Bounds on the spin states of a ligand-bridged chain of four spin-1/2 ions, with an extra electron

The cluster has seven orbitals and 11 electrons, with model parameters in eV:
- ions A, B, C and D: orbital d₁ at ε = 2; U = 3
- ligands L, M and P: orbital p at ε = 0; no interaction
Each atom has Σ εᵢnᵢ + U Σ nᵢ↑nᵢ↓. The hopping −t Σσ (c†ᵢσ cⱼσ + h.c.) has t = 1.5 for A(d₁)–L(p), B(d₁)–L(p), B(d₁)–M(p), C(d₁)–M(p), C(d₁)–P(p) and D(d₁)–P(p).

E(S) is this finite model's lowest energy with total spin S, measured from 13 eV, the rounded minimum without hopping. Which spin is lowest, and how much of the Hilbert space does a proof need?

Bounds are rounded outwards (lower ones down, upper ones up, after a tiny safety margin that can shift even round values). Differences and percentages come from the printed numbers.

Write n(s) for an atom with n electrons and spin s. The atomic multiplets used below are
- A, B, C and D: 0(0) at 0; 1(1/2) at 2; 2(0) at 7
- L, M and P: 0 for any filling

Sort the states of spin S into classes by the multiplet on each atom, merging classes that differ by a symmetry of the bond pattern. If a state's parts have lengths xₖ, then ⟨H⟩ ≥ Σ fₖxₖ² − 2Σ τₖₗxₖxₗ, where fₖ is class k's atomic energy and τₖₗ, for l < k, is the norm of the hopping between two classes. So this comparison matrix's lowest eigenvalue bounds E(S) from below. The matrix has 40 classes for S = 1/2 and 19 classes for S = 3/2, of which the table lists the main ones.

class | A L B M C P D | f | τ to earlier rows, S = 1/2 | τ to earlier rows, S = 3/2 | x² at the bound, S = 1/2 | true weight
1 | 1(1/2) 2(0) 2(0) 2(0) 1(1/2) 2(0) 1(1/2) | 0 | – | – | 0.184 | 0.212
2 | 2(0) 2(0) 1(1/2) 2(0) 1(1/2) 2(0) 1(1/2) | 0 | – | – | 0.348 | 0.348
3 | 2(0) 2(0) 0(0) 2(0) 2(0) 2(0) 1(1/2) | 3 | – | no such state | 0.030 | 0.026
4 | 2(0) 2(0) 1(1/2) 2(0) 0(0) 2(0) 2(0) | 3 | – | no such state | 0.024 | 0.021
5 | 1(1/2) 2(0) 2(0) 1(1/2) 2(0) 2(0) 1(1/2) | 5 | 2.12 to 1 | 2.12 to 1 | 0.022 | 0.025
6 | 1(1/2) 2(0) 2(0) 2(0) 2(0) 1(1/2) 1(1/2) | 5 | 1.50 to 1 | 1.50 to 1 | 0.017 | 0.019
7 | 2(0) 1(1/2) 1(1/2) 2(0) 2(0) 2(0) 1(1/2) | 5 | 1.50 to 1, 2.12 to 3 | 1.50 to 1 | 0.035 | 0.036
8 | 2(0) 1(1/2) 2(0) 2(0) 1(1/2) 2(0) 1(1/2) | 5 | 1.50 to 1, 1.50 to 2 | 1.50 to 1, 1.50 to 2 | 0.065 | 0.069
9 | 2(0) 2(0) 1(1/2) 1(1/2) 2(0) 2(0) 1(1/2) | 5 | 1.50 to 2, 2.12 to 3 | 1.50 to 2 | 0.048 | 0.044
10 | 2(0) 2(0) 1(1/2) 2(0) 1(1/2) 1(1/2) 2(0) | 5 | 1.50 to 2, 2.12 to 4 | 1.50 to 2 | 0.053 | 0.048
11 | 2(0) 2(0) 1(1/2) 2(0) 2(0) 1(1/2) 1(1/2) | 5 | 1.50 to 2 | 1.50 to 2 | 0.034 | 0.032
12 | 2(0) 2(0) 2(0) 1(1/2) 1(1/2) 2(0) 1(1/2) | 5 | 1.50 to 2 | 1.50 to 2 | 0.034 | 0.029
13 | 2(0) 1(1/2) 2(0) 1(1/2) 2(0) 2(0) 1(1/2) | 10 | 2.12 to 5, 1.50 to 7, 1.50 to 8, 1.50 to 9 | 2.12 to 5, 1.50 to 7, 1.50 to 8, 1.50 to 9 | 0.012 | 0.012
14 | 2(0) 1(1/2) 2(0) 2(0) 1(1/2) 1(1/2) 2(0) | 10 | 1.50 to 7, 1.50 to 8, 1.50 to 10 | 1.50 to 7, 1.50 to 8, 1.50 to 10 | 0.011 | 0.011
the rest | … | … | … | … | 0.083 | 0.068

With their entries unrounded, the whole matrices' lowest eigenvalues are at least −2.731 and −2.263. Next, keep all states below a cut in f. Alone they give an upper bound. Keeping their coupling to the rest, whose own block is replaced by floors from its comparison matrix, gives a lower bound. For S = 1/2 the cuts keep 8, 56 and 68 of 112 states. The last row is a verified diagonalization, and the others took 0.4 s in all.

method | E(1/2) | E(3/2)
classes by charge alone | ≥ −2.731 | ≥ −2.263
classes by multiplet | ≥ −2.731 | ≥ −2.263
cut at 1 eV | [−2.731, 0.001] | [−2.263, 0.001]
cut at 6 eV | [−2.731, −2.070] | [−2.263, −1.944]
cut at 10 eV | [−2.731, −2.086] | [−2.263, −1.944]
all states | [−2.6316, −2.6315] | [−2.2623, −2.2622]

For S = 1/2 the multiplet bound misses the last row's upper end by 0.0995 eV, or 3.8% of |E(1/2)|, which measures the gain from hopping. Making the true state's couplings between classes all negative changes nothing, so the slack comes from its parts not attaining the norms and floors. The ground state is a doublet, and the quartet is 369.2 to 369.4 meV higher. Given its upper bound, the rows down to classes by charge alone already exclude the other spin shown.

With every hopping scaled, the bound by multiplet and a numerical eigenvector give these brackets.

factor | E(1/2) | E(3/2) | width/|E(1/2)|
0.25 | [−0.16927, −0.16852] | [−0.16631, −0.16630] | 0.45%
0.5 | [−0.683, −0.671] | [−0.63916, −0.63915] | 1.8%
1.5 | [−5.764, −5.527] | [−4.43355, −4.43354] | 4.3%
2 | [−9.238, −8.867] | [−6.89980, −6.89979] | 4.2%